Seven particles with a power-law potential in two dimensions: the lowest level of each permutation symmetry

Seven particles of equal mass move in the two-dimensional continuum at zero total momentum, with H = Σpᵢ²/2m + Σv(rᵢⱼ) over 21 pairs and v(r) = r^(5/2). Units are ħ = m = 1. Functions of their positions are sorted by Young diagrams, from the symmetric [7] to the antisymmetric [1,1,1,1,1,1,1]. Bound the bottom E of the spectrum for each diagram. Which orderings follow?

Bounds and ranges are rounded outwards (lower ends down, upper ends up). Gaps come from the printed numbers.

Pairs. At zero total momentum H is the sum over pairs of ap² + v with a = 2/7 (Hall–Post), so an even pair is above that operator's lowest even level, and an odd pair above its lowest odd one. These are at least 1.046 and 2.206. On average, even pairs outnumber odd ones by the diagram's content, Σ(column − row).
Stars. H is also half the sum, over each choice of a central particle, of the others moving independently around it in ap² + v with a = 1/6 (Lévy-Leblond). They must fill its levels as if each column of the diagram were one kind of fermion. Let Fₙ be the sum of the lowest n states; labels such as 1p count the levels within a partial wave. A column of length n then contributes [(7 − n)Fₙ + nFₙ₋₁]/2. The lowest states are at or above 0.775 (1s), 1.635 (1p ×2), 2.542 (1d ×2) and 2.593 (2s).
diagram | content | even, odd pairs | pairs: E ≥
[7] | 21 | 21, 0 | 21.96
[6,1] | 14 | 17.5, 3.5 | 26.02
[5,2] | 9 | 15, 6 | 28.92
[5,1,1] | 7 | 14, 7 | 30.08
[4,3] | 6 | 13.5, 7.5 | 30.66
[4,2,1] | 3 | 12, 9 | 32.40
[4,1,1,1] | 0 | 10.5, 10.5 | 34.14
[3,3,1] | 1 | 11, 10 | 33.56
[3,2,2] | −1 | 10, 11 | 34.72
[3,2,1,1] | −3 | 9, 12 | 35.88
[3,1,1,1,1] | −7 | 7, 14 | 38.20
[2,2,2,1] | −6 | 7.5, 13.5 | 37.62
[2,2,1,1,1] | −9 | 6, 15 | 39.36
[2,1,1,1,1,1] | −14 | 3.5, 17.5 | 42.26
[1,1,1,1,1,1,1] | −21 | 0, 21 | 46.32
Stars beat pairs for none of these; for [1,1,1,1,1,1,1] they give 3.5 F₆ ≥ 41.02.

Upper bounds come from one determinant for each column, a product that has exactly that symmetry because the columns fill nested sets of oscillator orbitals, the lowest being exp(−r²/2s), filled in the order x, y, xx, xy, …. With Q quanta, their internal kinetic energy is (Q + 6)/2s, and their potential energy is a sum of Talmi integrals Iₖ, the means of v in the densities r²ᵏ exp(−r²/2s). As v is convex in r², any tangent α + λr² lies below it, and that solvable problem bounds E from the same side (envelope theory). The gap to the best lower bound is relative to the trial state's kinetic energy.
diagram | Q | ⟨V⟩ | s | E ≤ | envelope: E ≥ | gap
[7] | 0 | 21I₀ | 0.245 | 22.00 | 20.81 | 0.33%
[6,1] | 1 | (35/2)I₀ + (7/2)I₁ | 0.242 | 26.07 | 24.69 | 0.35%
[5,2] | 2 | (59/4)I₀ + (11/2)I₁ + (3/4)I₂ | 0.239 | 30.19 | 28.64 | 7.6%
[5,1,1] | 2 | 14I₀ + 7I₁ | 0.239 | 30.14 | 28.64 | 0.36%
[4,3] | 3 | (51/4)I₀ + 6I₁ + (9/4)I₂ | 0.236 | 34.35 | 32.65 | 8.9%
[4,2,1] | 3 | (23/2)I₀ + (17/2)I₁ + I₂ | 0.236 | 34.27 | 32.65 | 8.5%
[4,1,1,1] | 4 | (81/8)I₀ + 10I₁ − (11/8)I₂ + (9/4)I₃ | 0.233 | 38.59 | 36.71 | 8.8%
[3,3,1] | 4 | (39/4)I₀ + (17/2)I₁ + (11/4)I₂ | 0.234 | 38.45 | 36.71 | 8.1%
[3,2,2] | 4 | 9I₀ + 10I₁ + 2I₂ | 0.234 | 38.39 | 36.71 | 7.9%
[3,2,1,1] | 5 | (131/16)I₀ + (181/16)I₁ − (27/16)I₂ + (51/16)I₃ | 0.231 | 42.79 | 40.81 | 8.3%
[3,1,1,1,1] | 6 | (25/4)I₀ + (107/8)I₁ − (7/2)I₂ + (39/8)I₃ | 0.23 | 47.04 | 44.95 | 8.0%
[2,2,2,1] | 6 | 6I₀ + (99/8)I₁ − (3/4)I₂ + (27/8)I₃ | 0.23 | 46.94 | 44.95 | 7.6%
[2,2,1,1,1] | 7 | (79/16)I₀ + (221/16)I₁ − (63/16)I₂ + (99/16)I₃ | 0.228 | 51.30 | 49.13 | 7.6%
[2,1,1,1,1,1] | 8 | 3I₀ + 17I₁ − 8I₂ + 9I₃ | 0.227 | 55.59 | 53.35 | 7.3%
[1,1,1,1,1,1,1] | 11 | (173/8)I₁ − (39/2)I₂ + (207/8)I₃ − (53/4)I₄ + (25/4)I₅ | 0.222 | 68.85 | 66.19 | 6.9%

What follows. The bounds order 99 of the 105 pairs of diagrams, through chains of these steps: [7] is below [6,1]; [6,1] is below [5,2] and [5,1,1]; [5,2] and [5,1,1] are below [4,3] and [4,2,1]; [4,3] and [4,2,1] are below [4,1,1,1], [3,3,1] and [3,2,2]; [4,1,1,1], [3,3,1] and [3,2,2] are below [3,2,1,1]; [3,2,1,1] is below [3,1,1,1,1] and [2,2,2,1]; and more. Among them is [5,1,1] < [4,3], where neither diagram comes from the other by moving boxes downwards. The step from [7] to [6,1] costs between 4.020 and 4.110.